Cutting a C₂₂H₁₆ hydrocarbon with four hexagons into fragments: lower bounds in the Hubbard model

The molecule is C₂₂H₁₆, with the SMILES C=C1C=CC2=C3C(=CC=C2)C(C=CC2=CC=CC=C2)=CC=C13. Its 22 carbons, numbered in that order, have one π orbital each, and the 25 bonds are 1–2–…–10, 11–12–…–19, 20–21–22, 2–22, 5–10, 6–22, 7–11, 11–20 and 14–19. The Hamiltonian is H = −t Σ hᵢⱼ + U Σ nᵢ↑nᵢ↓, where hᵢⱼ = Σσ (c†ᵢσ cⱼσ + h.c.) hops along a bond. Here t = 1 and U = 8, so energies are in units of t.

We bound E₀, the lowest energy of this finite lattice model with 22 π electrons, using interacting pieces of at most six atoms.

Bounds are rounded outwards (lower ones down, upper ones up). Gaps and percentages come from the printed numbers.

From above, the best determinant found, which breaks spin symmetry with |n↑ − n↓| up to 0.97, gives −6.117 and a matrix-product state of bond dimension 300 gives E₀ ≤ −7.929, with a hopping energy of −15.1. For a lower bound, put xᵢ = nᵢ − 1 and qᵢ = xᵢ²/2. Since Σxᵢ = 0, the on-site terms equal 8Σqᵢ. If H is cut into pieces, E₀ is at least the sum of their lowest eigenvalues, each taken over all electron numbers N and spins S (Anderson's bound).

Start with the bonds. Each term is shared equally among those of the 25 pieces that contain it. Like pieces share a row.

piece | how many | N, S | energy ≥
−h₁₂ + 8q₁ + (8/3)q₂ | 1 | 2, 0 | −0.6667
−h₂₃ + (8/3)q₂ + 4q₃ | 10 | 2, 0 | −0.9368
−h₂,₂₂ + (8/3)(q₂ + q₂₂) | 5 | 2, 0 | −1.0704
−h₃₄ + 4(q₃ + q₄) | 9 | 2, 0 | −0.8285

So E₀ ≥ −0.6667 − 10×0.9368 − 5×1.0704 − 9×0.8285 = −22.8432. The pieces' ground states disagree: ⟨q₂⟩ is 0.050 in {1, 2} but 0.111 in {2, 22} (the symmetry-averaged trial state has 0.048). Moving a little of a term to the piece where it contributes the higher energy raises the sum.

The next table tunes the shares, then adds a free-electron piece that spans the whole graph (its minimum is −Σ|one-electron levels|), and then lets overlapping pieces trade terms Sᵢ·Sⱼ, xᵢxⱼ and longer hops that cancel in the sum. A piece that lies inside a larger one is dropped. A linking piece is a bond that those rings miss, with its neighbours if that makes at most six.

pieces | how many | atoms in each | equal | tuned | free piece | trades | gap/hopping energy | seconds
bonds | 25 | 2 | −22.85 | −22.61 | −20.45 | −20.45 | 83% | 5.0
stars (an atom and its neighbours) | 21 | 3–4 | −12.76 | −10.05 | −10.05 | −9.92 | 13% | 11
connected triples | 35 | 3 | −14.18 | −11.86 | −11.86 | −11.79 | 26% | 12
hexagons with linking pieces | 8 | 4–6 | −10.61 | −9.51 | −9.51 | −9.34 | 9.3% | 37
connected sets of four | 56 | 4 | −13.65 | −9.58 | −9.58 | −9.27 | 8.9% | 120
bonds with all their neighbours | 24 | 4–6 | −12.10 | −9.13 | −9.13 | −8.89 | 6.4% | 100

For the bonds with all their neighbours, the three steps remove 71%, 0% and 6% of the equal shares' gap. The connected sets of four end above the hexagons with linking pieces, although the latter have up to six atoms.

Here is a whole certificate on the hexagons with linking pieces, with the shares from the column “tuned” rounded. One piece is left with no terms. A piece's slack is its mean in the trial state less its bound.

piece | copies | N, S | energy ≥ | slack
−h₁₂ − 0.6h₂₃ − 0.7h₂,₂₂ + 8q₁ + 8.2q₂ + 0.7q₃ + 0.3q₂₂ | 1 | 4, 1 | −0.852 | 0.117
−0.4(h₂₃ + h₆,₂₂) − 0.3h₂,₂₂ − (h₃₄ + h₄₅) − 0.5h₅₆ − 0.2q₂ + 7.3q₃ + 8q₄ + 4.1q₅ + 2.3q₆ + 3.1q₂₂ | 1 | 6, 0 | −1.468 | 0.410
−0.5(h₅₆ + h₆₇) − (h₅,₁₀ + h₇₈ + h₈₉ + h₉,₁₀) + 3.9q₅ + 2.3q₆ + 4q₇ + 8(q₈ + q₉ + q₁₀) | 1 | 6, 0 | −2.008 | 0.356
−0.5h₆₇ − 0.6h₆,₂₂ − 0.3h₇,₁₁ − 0.4h₁₁,₂₀ − (h₂₀,₂₁ + h₂₁,₂₂) + 3.4q₆ + 3.1q₇ − 0.4q₁₁ + 7.2q₂₀ + 8q₂₁ + 4.6q₂₂ | 1 | 6, 0 | −1.545 | 0.351
−0.7h₇,₁₁ − h₁₁,₁₂ − 0.6h₁₁,₂₀ − 0.5h₁₂,₁₃ + 0.9q₇ + 8.4q₁₁ + 7.6q₁₂ + 0.1q₁₃ + 0.8q₂₀ | 1 | 5, 1/2 | −1.038 | 0.189
−0.5(h₁₂,₁₃ + h₁₄,₁₅ + h₁₄,₁₉) − h₁₃,₁₄ + 0.4q₁₂ + 7.9q₁₃ + 8.4q₁₄ + 0.7(q₁₅ + q₁₉) | 1 | 5, 1/2 | −0.814 | 0.128
−0.5(h₁₄,₁₅ + h₁₄,₁₉) − (h₁₅,₁₆ + h₁₆,₁₇ + h₁₇,₁₈ + h₁₈,₁₉) − 0.4q₁₄ + 7.3(q₁₅ + q₁₉) + 8(q₁₆ + q₁₇ + q₁₈) | 1 | 6, 0 | −1.802 | 0.046

So E₀ ≥ −0.852 − 1.468 − 2.008 − 1.545 − 1.038 − 0.814 − 1.802 = −9.527. The slacks add up to 1.597, which is this certificate's gap up to rounding, and 26% of that lies in the piece on {2, 3, 4, 5, 6, 22}. The best entry in the table of all the cuts gives −8.89 ≤ E₀ ≤ −7.929.